Enclosing the natural occupation numbers of isocyanuric acid

Isocyanuric acid, C₃H₃N₃O₃, is the planar ring NH–C(O)–NH–C(O)–NH–C(O), numbered 1 to 6 in that order, with O7 on C2, O8 on C4 and O9 on C6. The ring atoms lie on a circle in the yz plane, with z pointing from its centre to N1 and numbers increasing from +z towards +y, and outside bonds are radial. Its bonds, and their symmetric copies, are N1–C2 = 1.39, C2–O7 = 1.21 and N–H = 1.01 Å. Ĥ is the Coulomb Hamiltonian of 12 π electrons (54 more are frozen) in 9 orbitals: π₁² π₂² π₃² π₄² π₅² π₆² of Hartree–Fock (RHF) in cc-pVDZ, and the 3 virtual π combinations closest to the STO-3G space. Its rounded integrals define a finite-basis problem, not the continuum one. Energies are in mEh, with totals counted from E(RHF) = −503.417 Eh. The Fock levels are π₁ −710, π₂ −612, π₃ −612, π₄ −463, π₅ −463, π₆ −445, π₇ 215, π₈ 215 and π₉ 343. Percentages are uncertified weights of vectors in excitations i → a of the RHF determinant (only the largest are listed).

ψ is the lowest of 1292 ¹A₁ states (in C₂v), and n₁ ≥ … ≥ n₉ are the eigenvalues of its spin-summed one-electron density matrix. Given sharp floors L under its energy and β under the next level, bound them from the energies E and occupations of trial states φ: Ritz vectors in the Hartree–Fock determinant's Krylov spaces. Bounds are rounded outwards. Widths are taken from the printed bounds; other table entries, intermediate steps and diagnostics use unrounded values.

As an exception, sums of occupations come from their rounded bounds. The margin (±) from Weyl's inequality is rounded up.

The second ¹A₁ level (53% π₆ → π₈), rounded down, is β = 343. A verified Cholesky factorization of Ĥ − β plus a rank-one term proves that only ψ lies below it (this step needs the whole matrix, and is not timed below). A converged Temple bound gives L ≈ −61.8522. By Eckart, the angle between φ and ψ has sin²θ ≤ (E − L)/(β − L). Half of any orbital's occupation is a probability, sin²α, and no measurement separates two states by more than their angle, so α moves by at most θ. By min–max this holds for each n_k.

Krylov 4 lies 0.51217 above L, so θ ≤ arcsin √(0.51217/404.852) ≈ 0.03558. Its n₇ = 0.0441 has α = 0.1490, so ψ's lies between 2 sin²(0.1490 − θ) and 2 sin²(0.1490 + θ), in [0.025, 0.068]. Its n₆ = 1.9657 has α = 1.4394, so ψ's lies between 2 sin²(1.4394 − θ) and 2 sin²(1.4394 + θ), in [1.944, 1.982]. Weyl's inequality with the trace distance gives only n₇ = 0.0441 ± 0.0712, which does not even prove it positive. The last column divides by the uncertified true n₇ = 0.0443.
φ | dimension | ms to find φ | E − L | θ ≤ | true θ (uncertified) | n₆ of φ | of ψ | n₇ of φ | of ψ | width/n₇
RHF | 1 | <0.1 | 61.9 | 0.402 | 0.25 | 2 | [1.694, 2] | 0 | [0, 0.306] | 6.9
Krylov 2 | 2 | 3 | 6.08 | 0.123 | 0.088 | 1.9756 | [1.892, 2] | 0.0317 | [0, 0.122] | 2.8
Krylov 4 | 4 | 6 | 0.512 | 0.0356 | 0.025 | 1.9657 | [1.944, 1.982] | 0.0441 | [0.025, 0.068] | 0.97
Krylov 6 | 6 | 9 | 0.0188 | 0.00681 | 0.0048 | 1.9649 | [1.9612, 1.9685] | 0.0444 | [0.0404, 0.0486] | 0.19
Krylov 8 | 8 | 12 | 0.00246 | 0.00247 | 0.0020 | 1.9649 | [1.9635, 1.9662] | 0.0443 | [0.0428, 0.0458] | 0.068

With Krylov 8's θ ≤ 0.00247:
occupation | φ's natural orbital | in φ | α | in ψ
n₁ | 77% π₁ | 1.9957 | 1.5245 | [1.99524, 1.99616]
n₂, n₃ | degenerate | 1.9945 | 1.5181 | [1.9939, 1.9950]
n₄, n₅ | degenerate | 1.9659 | 1.4398 | [1.9645, 1.9672]
n₆ | 77% π₆ | 1.9649 | 1.4379 | [1.9635, 1.9662]
n₇, n₈ | degenerate | 0.0443 | 0.1494 | [0.0428, 0.0458]
n₉ | 100% π₉ | 0.0301 | 0.1230 | [0.0288, 0.0314]

The weak occupations, from n₇ on, add up to [0.1144, 0.1230], while 12 less the others gives [0.113, 0.125]. Between 0.02 and 1.98, a common rule for choosing active orbitals, lie n₄ to n₉, and provably no others. Lowering L by 0.1 would widen n₇ to [0.035, 0.055], by 1 to [0.019, 0.079] and by 10 to [0, 0.181].